Size consistency of a 2-RDM bound: the out-of-plane π electrons of the cyanomethyl radical with its C1–H5 bond stretched to 1.40 Å, far from a copy

A. The cyanomethyl radical (C₂H₂N, SMILES [CH2]C#N, with its heavy atoms numbered from the left), with its C1–H5 bond stretched from 1.07 to 1.40 Å. Bond lengths in Å: C2–N 1.16. We keep 3 electrons in 3 localized ROHF/6-31G orbitals of the doublet, and freeze the other 18. Filled in the mean field: 1 = π(C2–N). Half filled: 2 = p(C1) − p(N). Empty: 3 = π*(C2–N).

B is a copy of A, with orbitals 4, 5 and 6.

H = Σ h_pq E_pq + ½ Σ (pq|rs)(E_pq E_rs − δ_qr E_ps), where E_pq = a_p†a_q + b_p†b_q, and a and b annihilate up and down electrons. Our bounds are for this finite model, defined by these rounded integrals, with h_pq = h_qp, (pq|rs) = (qp|rs) = (rs|pq) and all others zero. All energies are in millihartree.
h11 = −1285, h22 = −971, h33 = −820, h44 = −1285, h55 = −971, h66 = −820, h12 = −8, h13 = −41, h23 = −81, h45 = −8, h46 = −41, h56 = −81
(11|11) = 490, (11|22) = 309, (11|33) = 495, (22|22) = 483, (22|33) = 340, (33|33) = 523, (44|44) = 490, (44|55) = 309, (44|66) = 495, (55|55) = 483, (55|66) = 340, (66|66) = 523
(12|12) = 57, (13|13) = 132, (23|23) = 68, (45|45) = 57, (46|46) = 132, (56|56) = 68
(11|12) = −54, (11|13) = 4, (11|23) = 65, (22|12) = 62, (22|13) = 10, (22|23) = −75, (33|12) = −42, (33|13) = 14, (33|23) = 56, (44|45) = −54, (44|46) = 4, (44|56) = 65, (55|45) = 62, (55|46) = 10, (55|56) = −75, (66|45) = −42, (66|46) = 14, (66|56) = 56
(12|13) = 50, (12|23) = −56, (13|23) = −35, (45|46) = 50, (45|56) = −56, (46|56) = −35

A and B are so far apart that they don't interact, but we treat them as one system, with one electron removed, so N = 5. Does the error of a lower bound add over the two, and how cheaply can we bound the energy E of the lowest doublet to within 1, using no density matrix that covers a whole molecule? The variational 2-RDM (two-electron reduced density matrix) lower bound, or bootstrap, is a semidefinite program. Its unknowns are the one- and two-body moments (expectation values), and it minimizes ⟨H⟩ under conditions that the true state meets. The moments that it finds, the minimizer, need not be those of any state. They can be taken real, and averaged over spin rotations, the changes of orbitals' signs that leave H unchanged and a common phase of A's orbitals. For an open shell, averaging over rotations makes the program smaller but the bound weaker. We start with the sum rules ⟨N⟩ = 5, ⟨E_pq N⟩ = 5⟨E_pq⟩ and ⟨S²⟩ = ¾, and with ⟨O†O⟩ ≥ 0 for every O that removes two electrons (the P condition), adds two (Q) or moves one (G). At each step we try further conditions, going on to larger ones, up to a limit, if none gains much. We shortlist them by their results, and from that list keep the cheapest that meets the target, or else the cheapest that gains at least half as much as the best.

For orbital 1, say, α1 = a1†a1, β1 = b1†b1, α1′ = 1 − α1, n1 = E11, m1 = 2 − n1, q1 = n1 − 1, S1 is its spin, and z1, s1 and d1 project on zero, single and double occupation. A configuration lists the number of electrons in each orbital. The upper bound comes from a trial state, here an equal mixture of the two degenerate lowest doublet eigenvectors, at −4664.69. Its main configurations, with their weights rounded down, are 210200 40.7%, 200210 40.7%, 210110 4.5%, 110210 4.5%, 111200 1.2%, 200111 1.2%. Numbers are computed in floating point unless they are called proved. Proved bounds are rounded outwards. Unproved energies and gains can be off by 1 in their last digit, as we round them so that they add up. Working uses the printed numbers, an expectation value given without working uses the unrounded moments, and a 0 may be a small number rounded.

The best way to share the electrons is A with 2 electrons and spin 0, at −2139.608, and B with 3 electrons and spin ½, at −2525.086, or the reverse. On each alone, P, Q and G leave gaps of 0.00 and 1.24, which add up to 1.24. H has no terms that link A and B, so equally good minimizers can differ in the moments that do, and a difference or violation there may cost no energy.

Step 1. P, Q and G give −4735.27, which leaves a gap of 70.58. We show a few of the moments, rounded, in units of 10⁻³. We mostly pick ones that differ a lot from the trial state's, or that a test below depends on.
moment | meaning | trial state | minimizer
m1 | holes in π(C2–N) of A | 124 | 230
m4 | holes in π(C2–N) of B | 124 | 230
s2 | orbital 2 singly occupied | 547 | 601
m1n3 | holes in π(C2–N) of A times electrons in π*(C2–N) of A | 85 | 176
m4n6 | holes in π(C2–N) of B times electrons in π*(C2–N) of B | 85 | 176
E21 | an electron from π(C2–N) of A to orbital 2 | 226 | 277
E32² | a pair from orbital 2 to π*(C2–N) of A | 15 | 40
Against the trial state, the minimizer changes the terms of H that move no electrons by +10.5. Among the others, it saves most on moving an electron from π(C2–N) of A to orbital 2 (−13.4), then an electron from π(C2–N) of B to orbital 5 (−13.4), then an electron from π(C2–N) of A to π*(C2–N) of A (−11.0).

From the trial state to the minimizer, A's mean number of electrons goes 2.5000 → 2.5000, its variance 0.2500 → 0.0455 and its squared spin 0.3750 → 0.3585. A's energy changes by −35.29, and B's by −35.29.

At each step we separately build a bound on each molecule's own energy, and may reserve a numbered test for one of them, even if other kinds of test promise more. To find the other numbered tests, we scan thousands of simple inequalities at the minimizer, and pick a few that it breaks, favouring short ones with a large estimated gain. For contrast, we sometimes add one that it meets.

(1) An orbital that is empty or doubly occupied acts as a spin ½ (Anderson's pseudospin), which adding a pair flips. W = ¼[(n2 − 1)(n3 − 1) + (E23² + E32²)] is a product of the pseudospins of orbital 2 and π*(C2–N) of A. It is ¼ or −¾ if neither is singly occupied, and otherwise 0. So W ≤ ¼(1 − s2).
⟨¼(1 − s2) − W⟩ = ⟨¼ + ¼ q2 − ¼ s2 − ¼ q2n3 − ½ E32²⟩ = 250 + ¼(−362) − ¼(601) − ¼(−21) − ½(40) = −5.5, which is impossible. The trial state gives 1.5.

(2) X = m4 − q5 − n6, or 3 less the electrons in molecule B, takes integer values, so X² ≥ X.
⟨X⟩ = ⟨m4 − q5 − n6⟩ = 230 − (−362) − 92 = 500
⟨X²⟩ = ⟨1 + m4 + n6 + 2 z4 − s5 + 2 d6 − 2 m4q5 − 2 m4n6 + 2 q5n6⟩ = 1000 + 230 + 92 + 2(60) − 601 + 2(27) − 2(103) − 2(176) + 2(−21) = 295
⟨½X(X − 1)⟩ = ½(295) − ½(500) = −102.5, which is impossible. The trial state gives 0.

(3) Let F be the part of H on molecule A.
Diagonalizing it for each number of electrons and spin that can occur there, and rounding down to eighths, shows that F is at least: (0, 0) 0, (1, ½) −1289.375, (2, 0) −2139.625, (2, 1) −2021.25, (3, ½) −2525.125, (3, 3/2) −2189, (4, 0) −2465.75, (4, 1) −2191.75, (5, ½) −1773.375, (6, 0) −594.
With X = n1 + n2 + n3 − 3, it follows that F ≥ L = −2525.625 − 386 X. This is a subsystem constraint.
As plain numbers, the minimizer has ⟨F⟩ = −2367.64 and ⟨X⟩ = −0.5, so ⟨F − L⟩ = −2367.64 + 2525.625 + 386(−0.5) = −35.015, which is impossible. The trial state gives 0.28.

Erdahl's T1 condition is ⟨O†O + OO†⟩ ≥ 0 for any sum O of products of three annihilators. The three-body terms cancel. T2 is like T1, but for products of a creator followed by two annihilators. T2′ extends T2 by letting each of its two squares add its own single annihilators, on any of the same orbitals, to O. Braces limit O to some orbitals. Three sets in braces give the orbitals for each of O's three factors. Doublet or quartet limits O to that spin. We can ask that a few orbitals have a positive reduced density matrix, with only the electron numbers and spins that the other orbitals can complete. Its higher moments are new unknowns, shared with any other condition on those orbitals.
A condition's cost is its number of Lagrange multipliers: one for an equation or inequality, and r(r + 1)/2 for each spin block with r rows, which makes 2034 for P, Q and G. Its least eigenvalue is that of its matrix at the current minimizer, in the moments' units, with a row for each distinct product of operators. Its gain is the rise in the bound when we add it and solve again. A density matrix has a row for each allowed state. Higher moments are chosen to make the least eigenvalue as large as possible, even where kept conditions share them.
We usually include T1 or T2 on one whole molecule, drawn at random. To search for good orbitals for another condition, we estimate the gains of many choices, solve with up to three of the most promising, and list the best. Other candidates may just take the orbitals of a numbered test. In all we solve with 13 conditions, and list 9.
condition | cost | least eigenvalue | gain
(3) alone | 1 | – | 34.79
(2) alone | 1 | – | 56.47
density matrix of {2,3} | 15 | −3.5 | 1.36
(2) for every choice of orbitals | 20 | – | 56.47
quartet T2 on {1,2,3} | 45 | −16 | 3.91
doublet T2 on {4,5,6} | 378 | −28 | 2.98
T2 on {4,5,6} | 423 | −28 | 4.82
T1 on {1,5}{2,4}{2,3,5,6} | 484 | −38 | 28.60
T2′ on {1,2,3}†{1,2}{1,2,3} | 510 | −27 | 8.56
We keep (2) alone, and the gap falls to 14.11.

Step 2.
moment | meaning | trial state | minimizer
m1m4 | holes in π(C2–N) of A times holes in π(C2–N) of B | 14 | 128
S2·S5 | spin correlation of orbital 2 and orbital 5 | 0 | 22
S2·S6 | spin correlation of orbital 2 and π*(C2–N) of B | 0 | 12
S4·S5 | spin correlation of π(C2–N) of B and orbital 5 | −44 | −72
E21 | an electron from π(C2–N) of A to orbital 2 | 226 | 248

A's mean number of electrons goes 2.5000 → 2.5000, its variance 0.2500 → 0.2500 and its squared spin 0.3750 → 0.3107. A's energy changes by −7.055, and B's by −7.055.

(4) Let T = S1 + S2 + S3, the spin of molecule A, and R = S − T. They must couple to spin ½, so T·S = ½(S² + T² − R²) is 0 if T² = 0, and otherwise has these ranges: T² = ¾, −¼ to ¾; T² = 2, −½ to 1; T² = 15/4, −¾ to 5/4. So T² − T·S ≥ 0.
⟨T·R⟩ = ⟨S1·S4 + S1·S5 + S1·S6 + S2·S4 + S2·S5 + S2·S6 + S3·S4 + S3·S5 + S3·S6⟩ = −3 + 10 + 0 + 10 + 22 + 12 + 0 + 12 + 1 = 64
With T·S = T² + T·R, ⟨T² − T·S⟩ = ⟨−T·R⟩ = −64, which is impossible. The trial state gives 0.

(5) The spin of orbital 5 can couple to π(C2–N) of B only while that holds one electron, and S4·S5 is −¾ in a singlet and ¼ in a triplet. So S4·S5 ≥ −¾ s4.
⟨¾ s4 + S4·S5⟩ = ¾(65) + (−72) = −23.25, which is impossible. The trial state gives 6.5. Mixing in 23.25/29.75 ≈ 78% of the trial state would repair it, so alone it can close at most that much of the gap.

We solve with 16 conditions, and list 9.
condition | cost | least eigenvalue | gain
(4) alone | 1 | – | 3.67
(5) alone | 1 | – | 0.97
(4) for every choice of orbitals | 10 | – | 3.67
(2) for every choice of orbitals | 20 | – | 0.00
(5) for every choice of orbitals | 30 | – | 2.57
T1 on {4,5,6} | 37 | −12 | 4.56
doublet T2 on {4,5,6}†{4,6}{4,5,6} | 300 | −14 | 1.08
quartet T2 on {1,2,4}†{1,4,5,6}{3,4,5,6} | 465 | −20 | 3.40
T2′ on {1,2,3}†{1,2}{1,2,3} | 510 | −22 | 5.62
The last addition has cut the gain of (2) for every choice of orbitals from 56.47 to 0.00. We keep (4) alone, and the gap falls to 10.44.

Step 3. The unit is now 10⁻⁴.
moment | meaning | trial state | minimizer
m1m4 | holes in π(C2–N) of A times holes in π(C2–N) of B | 136 | 977
n3m4 | electrons in π*(C2–N) of A times holes in π(C2–N) of B | 73 | 549
q5n6 | excess electrons in orbital 5 times electrons in π*(C2–N) of B | −97 | 132
E31² | a pair from π(C2–N) of A to π*(C2–N) of A | −2245 | −2762
E64² | a pair from π(C2–N) of B to π*(C2–N) of B | −2245 | −2762

A's mean number of electrons goes 2.5000 → 2.5000, its variance 0.2500 → 0.2500 and its squared spin 0.3750 → 0.3750. A's energy changes by −5.22, and B's by −5.22.

(6) While π(C2–N) of A holds one electron, the other orbitals have spin 0 or 1, to make ½ in all. Then S1·S = ½(S² + S1² − (S − S1)²) is ¾ or −¼. So S1·S ≥ −¼ s1.
⟨S1·S⟩ = ⟨¾ s1 + S1·S2 + S1·S3 + S1·S4 + S1·S5 + S1·S6⟩ = ¾(718) + (−564) + 8 + (−8) + 7 + (−14) = −32.5
⟨¼ s1 + S1·S⟩ = ¼(718) + (−32.5) = 147, so it holds. The trial state gives 266.

(7) W = ¼[(n5 − 1)(n6 − 1) + (E56² + E65²)] is a product of the pseudospins of orbital 5 and π*(C2–N) of B. It is ¼ or −¾ if neither is singly occupied, and otherwise 0. So W ≤ ¼(1 − s5).
⟨¼(1 − s5) − W⟩ = ⟨¼ + ¼ q5 − ¼ s5 − ¼ q5n6 − ½ E65²⟩ = 2500 + ¼(−4182) − ¼(5680) − ¼(132) − ½(228) = −112.5, which is impossible. The trial state gives 14.6.

(8) Let F be the part of H on molecule B.
Diagonalizing it for each number of electrons and spin that can occur there shows that F is at least: (0, 0) 0, (1, ½) −1289.375, (2, 0) −2139.625, (2, 1) −2021.25, (3, ½) −2525.125, (3, 3/2) −2189, (4, 0) −2465.75, (4, 1) −2191.75, (5, ½) −1773.375, (6, 0) −594.
With X = n4 + n5 + n6 − 3 and T = S4 + S5 + S6, it follows that F ≥ L = −2532.125 − 166 X + 226 X² + 9 T².
As plain numbers, the minimizer has ⟨F⟩ = −2337.56, ⟨X⟩ = −0.5, ⟨X²⟩ = 0.5 and ⟨T²⟩ = 0.375, so ⟨F − L⟩ = −2337.56 + 2532.125 + 166(−0.5) − 226(0.5) − 9(0.375) = −4.81, which is impossible. The trial state gives 0.4.

We solve with 11 conditions, and list 8.
condition | cost | least eigenvalue | gain
(6) alone | 1 | – | 0.00
(8) alone | 1 | – | 3.47
(7) alone | 1 | – | 0.96
T1 on {4,5,6} | 37 | −176 | 2.65
doublet T2 on {5,6}†{4,5}{4,5,6} | 136 | −141 | 0.66
quartet T2 on {4,5,6}†{1,5,6}{4,5,6} | 171 | −88 | 0.42
T2 on {4,5,6} | 423 | −189 | 2.57
T2′ on {1,2,3}†{1,2}{1,2,3} | 510 | −208 | 3.09
We keep (8) alone, and the gap falls to 6.97.

Step 4.
moment | meaning | trial state | minimizer
d3 | π*(C2–N) of A doubly occupied | 148 | 218
m4 | holes in π(C2–N) of B | 1244 | 1924
m1m4 | holes in π(C2–N) of A times holes in π(C2–N) of B | 136 | 1008
S1·S2 | spin correlation of π(C2–N) of A and orbital 2 | −436 | −692
E64² | a pair from π(C2–N) of B to π*(C2–N) of B | −2245 | −2830
Against the trial state, the minimizer changes the terms of H that move no electrons by +22.4. Among the others, it saves most on moving a pair from π(C2–N) of B to π*(C2–N) of B (−7.7), then a pair from π(C2–N) of A to π*(C2–N) of A (−5.7), then an electron from π(C2–N) of A to π*(C2–N) of A (−5.3).

A's mean number of electrons goes 2.5000 → 2.5322, its variance 0.2500 → 0.2490 and its squared spin 0.3750 → 0.3344. A's energy changes by −19.55, and B's by +12.58.

(9) Let T = S1 + S2 + S3, the spin of molecule A, and X = s2 − s1 − s3. If just 2 is singly occupied, X = 1 and a spin is left over, so T² ≥ ¾. Otherwise X ≤ 0. So T² ≥ ¾X.
⟨T² − ¾X⟩ = ⟨(3/2) s1 + (3/2) s3 + 2 S1·S2 + 2 S1·S3 + 2 S2·S3⟩ = (3/2)(597) + (3/2)(183) + 2(−692) + 2(4) + 2(−112) = −430, which is impossible. The trial state gives 311. So alone it can close at most 430/741 ≈ 58% of the gap.

(10) X = β1′ + α2 − α1′ takes integer values, so X(X − 1) ≥ 0.
⟨½X(X − 1)⟩ = ⟨α1′ − α1′β1′ − α1′α2 + β1′α2⟩ = 650 − 352 − 606 + 144 = −164, which is impossible. The trial state gives 44.

(11) Let F be the part of H on molecule B.
Diagonalizing it for each number of electrons and spin that can occur there shows that F is at least: (0, 0) 0, (1, ½) −1289.375, (2, 0) −2139.625, (2, 1) −2021.25, (3, ½) −2525.125, (3, 3/2) −2189, (4, 0) −2465.75, (4, 1) −2191.75, (5, ½) −1773.375, (6, 0) −594.
With X = n4 + n5 + n6 − 2 and T = S4 + S5 + S6, it follows that F ≥ L = −2139.625 − 618 X + 188 X² + 59 T².
As plain numbers, the minimizer has ⟨F⟩ = −2319.77, ⟨X⟩ = 0.4678, ⟨X²⟩ = 0.4678 and ⟨T²⟩ = 0.4156, so ⟨F − L⟩ = −2319.77 + 2139.625 + 618(0.4678) − 188(0.4678) − 59(0.4156) ≈ −3.51, which is impossible. The trial state gives 0.15.

We solve with 10 conditions, and list 9.
condition | cost | least eigenvalue | gain
(11) alone | 1 | – | 1.41
(9) alone | 1 | – | 0.63
density matrix of {1,2} | 15 | −44 | 1.31
T1 on {1,2,3} | 37 | −120 | 4.07
quartet T2 on {1,2,3}†{1,3,4}{2,3,4} | 171 | −223 | 2.55
doublet T2 on {1,2,3}†{1,3}{1,2,3} | 300 | −142 | 1.19
T2 on {4,5,6} | 423 | −125 | 0.00
T2′ on {1,2,3}†{2,3}{1,2,3} | 510 | −223 | 4.73
T2′ on {1,2,3}†{1,2}{1,2,3} | 510 | −224 | 5.20
The last addition has raised the gain of T2′ on {1,2,3}†{1,2}{1,2,3} from 3.09 to 5.20. We keep T1 on {1,2,3}, and the gap falls to 2.90.

Step 5.
moment | meaning | trial state | minimizer
d3 | π*(C2–N) of A doubly occupied | 148 | 200
q2 | excess electrons in orbital 2 | −4265 | −2919
s2 | orbital 2 singly occupied | 5467 | 6851
E54 | an electron from π(C2–N) of B to orbital 5 | 2256 | 2686
E21E32 | electrons from π(C2–N) of A to orbital 2 and from orbital 2 to π*(C2–N) of A | 1022 | 1529

A's mean number of electrons goes 2.5000 → 2.6435, its variance 0.2500 → 0.2294 and its squared spin 0.3750 → 0.4826. A's energy changes by −57.78, and B's by +54.88.

(12) This tests the amplitude for moving an electron from π(C2–N) of A to π*(C2–N) of A with the T2 operators u = b3†a1a3, v = b3†a2a3, w = b2†a2a3 and x = b1†a2a3, writing (u,v) for ⟨u†v + vu†⟩.
(u,u) = ⟨α1α3β3′ + α1′α3′β3⟩ = ⟨α3 − α1′α3 + α1′β3 − α3β3⟩ = 103
(v,v) = ⟨α2α3β3′ + α2′α3′β3⟩ = ⟨β3 + α2α3 − α2β3 − α3β3⟩ = 17
(w,w) = ⟨α2β2′α3 + α2′β2α3′⟩ = ⟨β2 − α2β2 + α2α3 − β2α3⟩ = 3351
(x,x) = ⟨β1′α2α3 + β1α2′α3′⟩ = ⟨1 − β1′ − α2 − α3 + β1′α2 + β1′α3 + α2α3⟩ = 6128
(u,v) = ⟨a2†a1α3 − a2†a1β3⟩ = 16
(u,w) = ⟨−a2†b3†b2a1⟩ = −469
(u,x) = ⟨−a2†b3†b1a1⟩ = 372
(v,w) = ⟨b3†b2 − b3†b2α2 − b3†b2α3⟩ = 118
(v,x) = ⟨b3†b1 − b3†b1α2 − b3†b1α3⟩ = −184
(w,x) = ⟨b2†b1 − b2†b1α2 − b2†b1α3⟩ = 723
For O = 11u − 10v + 2w − x, (O,O) = 121(103) + 100(17) + 4(3351) + 6128 − 220(16) + 44(−469) − 22(372) − 40(118) + 20(−184) − 4(723) = −9937, which is impossible. The trial state gives 1539.

(13) Let F be the part of H on molecule A.
Diagonalizing it for each number of electrons and spin that can occur there shows that F is at least: (0, 0) 0, (1, ½) −1289.375, (2, 0) −2139.625, (2, 1) −2021.25, (3, ½) −2525.125, (3, 3/2) −2189, (4, 0) −2465.75, (4, 1) −2191.75, (5, ½) −1773.375, (6, 0) −594.
With X = n1 + n2 + n3 − 3 and T = S1 + S2 + S3, it follows that F ≥ L = −2532.125 − 166 X + 226 X² + 9 T².
As plain numbers, the minimizer has ⟨F⟩ = −2390.12, ⟨X⟩ = −0.3565, ⟨X²⟩ = 0.3565 and ⟨T²⟩ = 0.4826, so ⟨F − L⟩ = −2390.12 + 2532.125 + 166(−0.3565) − 226(0.3565) − 9(0.4826) ≈ −2.09, which is impossible. The trial state gives 0.4. So alone it can close at most 2.09/2.49 ≈ 84% of the gap.

We solve with 14 conditions, and list 9.
condition | cost | least eigenvalue | gain
(12) alone | 1 | – | 0.87
(13) alone | 1 | – | 2.09
(12) with any coefficients | 10 | −45 | 0.98
T1 on {4,5,6} | 37 | −131 | 0.00
T2′ on {1,3}†{2}{1,3} | 115 | −16 | 0.08
doublet T2 on {2,3}†{1,3}{1,2,3} | 136 | −2.6 | 0.00
T2 on {4,5,6} | 423 | −123 | 0.00
quartet T2 on {1,2,3}†{1,3,4,6}{2,3,4,6} | 465 | −50 | 1.26
T2′ on {1,2,3}†{1,2}{1,2,3} | 510 | −56 | 1.87
We keep (13) alone, and the gap falls to 0.81.

In place of our additions, the density matrices of {1,2,3} and {4,5,6} would treat each molecule exactly, cost 208 and leave 0.00. Since H conserves A's number of electrons, we could also fix it with further sum rules, and take the least of the bounds for all possible numbers. For those nearest the trial state's, P, Q and G alone then give −3755.01 for 1, −4668.01 for 2, −4668.01 for 3 and −3755.01 for 4.

Our five additions cost 41, and meet the target. Leaving out each addition in turn would lose 32.56, 2.03, 6.14, 0.00 and 2.09. So T1 on {1,2,3}, the costliest that the target can spare, could now be dropped, which would save 37 and leave a gap of 0.81. For comparison, P, Q and G would leave 7.01 with all of T1 at a cost of 2695, or 53.40 with all of T2′ at a cost of 30201.

For the member of the multiplet with Sz = S, which S₊ annihilates, instead of the average over rotations, P, Q and G alone would cost 5772 and leave an energy gap of 52.27.

For the conditions that we kept, the Lagrange multipliers write H as a constant plus terms with nonnegative expectation values (a sum-of-squares certificate, too long to print). Rounding them and the trial state, checking in exact arithmetic and rounding the result outwards proves −4665.51 ≤ E ≤ −4664.69.
Evaluating the certificate in the trial state shows where the remaining gap is, rounded so as to add up: 0.41 in (8) and 0.40 in (13). The other conditions have under 0.01 each.